A ground-state mean from energy bounds: a multi-spin Ising model in a transverse field on an infinite stub chain

Each site has a spin ½ with Pauli matrices X, Y, Z, and a string is a product of these. H is the sum of h over all shifts of the site numbers by multiples of 3. Its ground-state energy is e₀ for each copy of h. Enclose ⟨O⟩ in any ground state that those shifts leave unchanged, for
  (a) h = Z₃Z₄Z₅ + 2Z₁Z₂Z₃ + 2Z₃Z₄Z₆ + 2Z₁Z₃Z₄ − X₁ − X₂ − X₃
    O = X₁ + X₂ + X₃
  (b) h = −Z₃Z₄Z₅ − 2Z₁Z₂Z₃ − Z₃Z₄Z₆ − Z₁Z₃Z₄ − 3X₁ − 5X₂ − 5X₃
    O = Z₃Z₄Z₅ + Z₁Z₂Z₃ + Z₃Z₄Z₆ + Z₁Z₃Z₄

Bounds are rounded outwards (lower ones down, upper ones up). Percentages come from the rounded numbers as printed.

(a) For an upper bound, take the state (unnormalized, with Z = 1 on ↑), repeated every three sites:
  |↓↑↓⟩ + 6|↓↓↓⟩ on sites 1, 2 and 3, with ⟨X₁⟩ = ⟨X₃⟩ = 0, ⟨Z₁⟩ = ⟨Z₃⟩ = −1, ⟨X₂⟩ = 12/37, ⟨Z₁Z₂⟩ = 35/37, ⟨Z₁Z₃⟩ = 1, ⟨Z₁Z₂Z₃⟩ = −35/37
A term's mean is the product of its parts' means in the blocks. This gives ⟨h⟩ = (−1)·(35/37) + 2·(−35/37) + 2·(−1) + 2·(−1) − 12/37 = −265/37 ≤ −7.1621.

From here on, consider only states that H's shifts leave unchanged, so that a string and its shifts have the same mean. If K = h + λO has ⟨K⟩ ≥ L in every such state, then in a ground state λ⟨O⟩ is at least L minus the trial energy.

For λ = 1, K = Z₃Z₄Z₅ + 2Z₁Z₂Z₃ + 2Z₃Z₄Z₆ + 2Z₁Z₃Z₄. On any set of mutually anticommuting strings P, Σ⟨P⟩² ≤ 1, because the operator Σ⟨P⟩P has the mean Σ⟨P⟩² and squares to that same number. These inequalities can be added with weights. The weighted sets
  2 × {Z₁Z₂Z₃}
  2 × {Z₁Z₃Z₄}
  1 × {Z₃Z₄Z₅}
  2 × {Z₃Z₄Z₆}
add up to ⟨Z₃Z₄Z₅⟩² + 2⟨Z₁Z₂Z₃⟩² + 2⟨Z₃Z₄Z₆⟩² + 2⟨Z₁Z₃Z₄⟩² ≤ 7. By Cauchy–Schwarz, with each squared coupling divided by its coefficient in that sum,
  ⟨K⟩² ≤ 7·(1 + 4/2 + 4/2 + 4/2) = 49,
so ⟨O⟩ ≥ (−√49 + 7.1621) ≥ 0.162.

For λ = −1, K = Z₃Z₄Z₅ + 2Z₁Z₂Z₃ + 2Z₃Z₄Z₆ + 2Z₁Z₃Z₄ − 2X₁ − 2X₂ − 2X₃. The weighted sets
  6 × {Z₁Z₂Z₃, X₂}
  6 × {Z₁Z₃Z₄, X₁}
  1 × {Z₃Z₄Z₅, X₃}
  1 × {Z₃Z₄Z₅, X₄}
  1 × {Z₃Z₄Z₅, X₅}
  6 × {Z₃Z₄Z₆, X₃}
add up to 3⟨Z₃Z₄Z₅⟩² + 6⟨Z₁Z₂Z₃⟩² + 6⟨Z₃Z₄Z₆⟩² + 6⟨Z₁Z₃Z₄⟩² + 7⟨X₁⟩² + 7⟨X₂⟩² + 7⟨X₃⟩² ≤ 21. By Cauchy–Schwarz,
  ⟨K⟩² ≤ 21·(1/3 + 4/6 + 4/6 + 4/6 + 4/7 + 4/7 + 4/7) = 85,
so ⟨O⟩ ≤ (√85 − 7.1621) ≤ 2.058.

Hence 0.162 ≤ ⟨O⟩ ≤ 2.058, which is 32% of [−3, 3]. Numerically (uncertified, on a ring of 12 sites) ⟨O⟩ ≈ 0.556.

(b) For an upper bound, take the state, repeated every three sites:
  6|↑↑↑⟩ + 5|↑↑↓⟩ + 5|↑↓↑⟩ + 6|↑↓↓⟩ + 5|↓↑↑⟩ + 6|↓↑↓⟩ + 6|↓↓↑⟩ + 5|↓↓↓⟩ on sites 1, 2 and 3, with ⟨X₁⟩ = ⟨X₂⟩ = ⟨X₃⟩ = 60/61, ⟨Z₁⟩ = ⟨Z₃⟩ = ⟨Z₁Z₂⟩ = ⟨Z₁Z₃⟩ = 0, ⟨Z₁Z₂Z₃⟩ = 11/61
This gives ⟨h⟩ = −2·(11/61) − 3·(60/61) − 5·(60/61) − 5·(60/61) = −802/61 ≤ −13.1475.

For λ = 1, K = −Z₁Z₂Z₃ − 3X₁ − 5X₂ − 5X₃. The weighted sets
  3 × {Z₁Z₂Z₃, X₁}
  5 × {Z₁Z₂Z₃, X₂}
  5 × {Z₁Z₂Z₃, X₃}
add up to 13⟨Z₁Z₂Z₃⟩² + 3⟨X₁⟩² + 5⟨X₂⟩² + 5⟨X₃⟩² ≤ 13. By Cauchy–Schwarz,
  ⟨K⟩² ≤ 13·(1/13 + 9/3 + 25/5 + 25/5) = 170,
so ⟨O⟩ ≥ (−√170 + 13.1475) ≥ 0.109.

For λ = −3/2, K = −(5/2)Z₃Z₄Z₅ − (7/2)Z₁Z₂Z₃ − (5/2)Z₃Z₄Z₆ − (5/2)Z₁Z₃Z₄ − 3X₁ − 5X₂ − 5X₃. The weighted sets
  4 × {Z₁Z₂Z₃, X₂}
  3 × {Z₁Z₃Z₄, X₁}
  2 × {Z₃Z₄Z₅, X₃}
  1 × {Z₃Z₄Z₅, X₅}
  3 × {Z₃Z₄Z₆, X₃}
add up to 3⟨Z₃Z₄Z₅⟩² + 4⟨Z₁Z₂Z₃⟩² + 3⟨Z₃Z₄Z₆⟩² + 3⟨Z₁Z₃Z₄⟩² + 3⟨X₁⟩² + 5⟨X₂⟩² + 5⟨X₃⟩² ≤ 13. By Cauchy–Schwarz,
  ⟨K⟩² ≤ 13·((25/4)/3 + (49/4)/4 + (25/4)/3 + (25/4)/3 + 9/3 + 25/5 + 25/5) = 4641/16,
so ⟨O⟩ ≤ (√(4641/16) − 13.1475)/(3/2) ≤ 2.590.

Hence 0.109 ≤ ⟨O⟩ ≤ 2.590, which is 31% of [−4, 4]. Numerically ⟨O⟩ ≈ 0.413.